Free energy of the Ising antiferromagnet in a field on the square lattice

The infinite square lattice has a site at each integer (x,y). Bonds join sites that differ by (1,0) or (0,1). Each site has a spin + or −, and δᵢⱼ is 1 for equal spins and 0 otherwise, while uᵢ is 1 for + and 0 for −. The Boltzmann weight has a factor (1/3)^δᵢⱼ for each bond and (5/2)^uᵢ for each site. Up to a shift of the energy's zero, that is H = −ΣJσᵢσⱼ − hΣσᵢ with βJ = −0.549 and βh = 0.458. Bound κ = lim Z^(1/N), where Z sums these weights on a rectangle of N sites with free boundaries. The free energy per site is −kT ln κ.

Bounds are rounded outwards (lower ones down, upper ones up), and the gaps between them come from the printed numbers.

Let λₙ and μₙ be the growth factors of Z per row on an open strip and on a cylinder, with rows of n sites. Building Z column by column instead uses a matrix S that is symmetric, because the weights are mirror symmetric. Rayleigh's principle for S, with half of a strip as trial vector, gives κ^(n−m) ≥ λₙ/λₘ for odd m < n, and tr Sⁿ gives κⁿ ≤ μₙ for even n (Calkin–Wilf).

Each growth factor is the top eigenvalue of a transfer matrix T. Rows equivalent under spatial symmetry form one class. Entry (i, j) sums the weights of all rows of class j that can follow one of class i.

Strip of 1, on +, −: 6T = [5 6; 15 2], so λ₁ = (7 + 3√41)/12 ≈ 2.1841.
Strip of 2, on ++, +−, −−: 108T = [25 180 36; 75 300 12; 225 180 4] maps (7, 11, 10) to (2515, 3945, 3595), so 3945/11 ≤ 108λ₂ ≤ 3595/10. Numerically, λ₂ ≈ 3.3219.
Cylinder of 2, joined both ways round, on ++, +−, −−: 324T = [25 540 36; 75 900 12; 225 540 4] maps (17, 28, 20) to (16265, 26715, 19025), so 19025/20 ≤ 324μ₂ ≤ 16265/17. Numerically, μ₂ ≈ 2.9451.
Strip of 3, on +++, ++−, +−+, +−−, −+−, −−−: 1944T = [125 900 1350 1080 1620 216; 375 1500 4050 1800 540 72; 375 2700 450 360 4860 72; 1125 4500 1350 600 1620 24; 1125 900 12150 1080 180 24; 3375 2700 4050 360 540 8] maps (21, 29, 38, 31, 55, 34) to (209949, 293223, 384183, 313941, 555621, 344207), so 209949/21 ≤ 1944λ₃ ≤ 313941/31. Numerically, λ₃ ≈ 5.1981.
Cylinder of 3, on +++, ++−, +−−, −−−: 5832T = [125 4050 4860 216; 375 8550 5940 72; 1125 14850 3420 24; 3375 12150 1620 8] maps (14, 22, 27, 22) to (226822, 355314, 435318, 358466), so 435318/27 ≤ 5832μ₃ ≤ 358466/22. Numerically, μ₃ ≈ 2.7679.
Cylinder of 4, on ++++, +++−, ++−−, +−+−, +−−−, −−−−: 104976T = [625 27000 32400 145800 38880 1296; 1875 63000 54000 243000 38880 432; 5625 135000 90000 145800 21600 144; 5625 135000 32400 664200 21600 144; 16875 243000 54000 243000 10080 48; 50625 243000 32400 145800 4320 16] maps (6, 10, 8, 24, 12, 9) to (4510374, 7375698, 5863446, 17844246, 8916642, 6544134), so 6544134/9 ≤ 104976μ₄ ≤ 4510374/6. Numerically, μ₄ ≈ 7.0759.

Each eigenvalue lies between a Rayleigh quotient and the largest ratio (Tv)ᵢ/vᵢ of a positive vector (Collatz–Wielandt), and what follows uses those enclosures unrounded, or the exact values. The table skips some odd n, takes the best m, and gives the least gap so far in ln κ over the estimated entropy, Δ ≈ 0.12 per site.
n | m | κ ≥ | κ ≤ | gap/Δ | time
2 | 1 | 1.5209 | 1.7162 | 101% | <0.01 s
3 | 1 | 1.5427 | – | 89% | <0.01 s
4 | 3 | 1.5803 | 1.6310 | 26% | <0.01 s
5 | 3 | 1.5855 | – | 24% | <0.01 s
6 | 5 | 1.5976 | 1.6202 | 12% | <0.01 s
8 | 7 | 1.6062 | 1.6176 | 5.9% | <0.01 s
10 | 9 | 1.6109 | 1.6169 | 3.1% | 0.02 s
12 | 11 | 1.6135 | 1.6166 | 1.6% | 0.07 s
14 | 13 | 1.6149 | 1.6165 | 0.83% | 0.2 s
16 | 15 | 1.61564 | 1.61642 | 0.40% | 1 s

Parity matters here: μ₃^(1/3) = 1.404 is below κ. The trial vector may also weight the states +, − along each side of the strip: (3, 4) lifts √(λ₃/λ₁) from 1.5427 to 1.5498.

Altogether 0.47973 ≤ ln κ ≤ 0.48022. With all weights raised to the powers 1 ∓ 0.05, μ₁₆ gives κ ≤ 1.58880 and κ ≤ 1.64671. As ln κ is convex in that power, chords to κ ≥ 1.61564 bound its slope, the mean log weight per site: 0.335 ≤ ⟨ln w⟩ ≤ 0.381. So the entropy has 0.098 ≤ ln κ − ⟨ln w⟩ ≤ 0.146.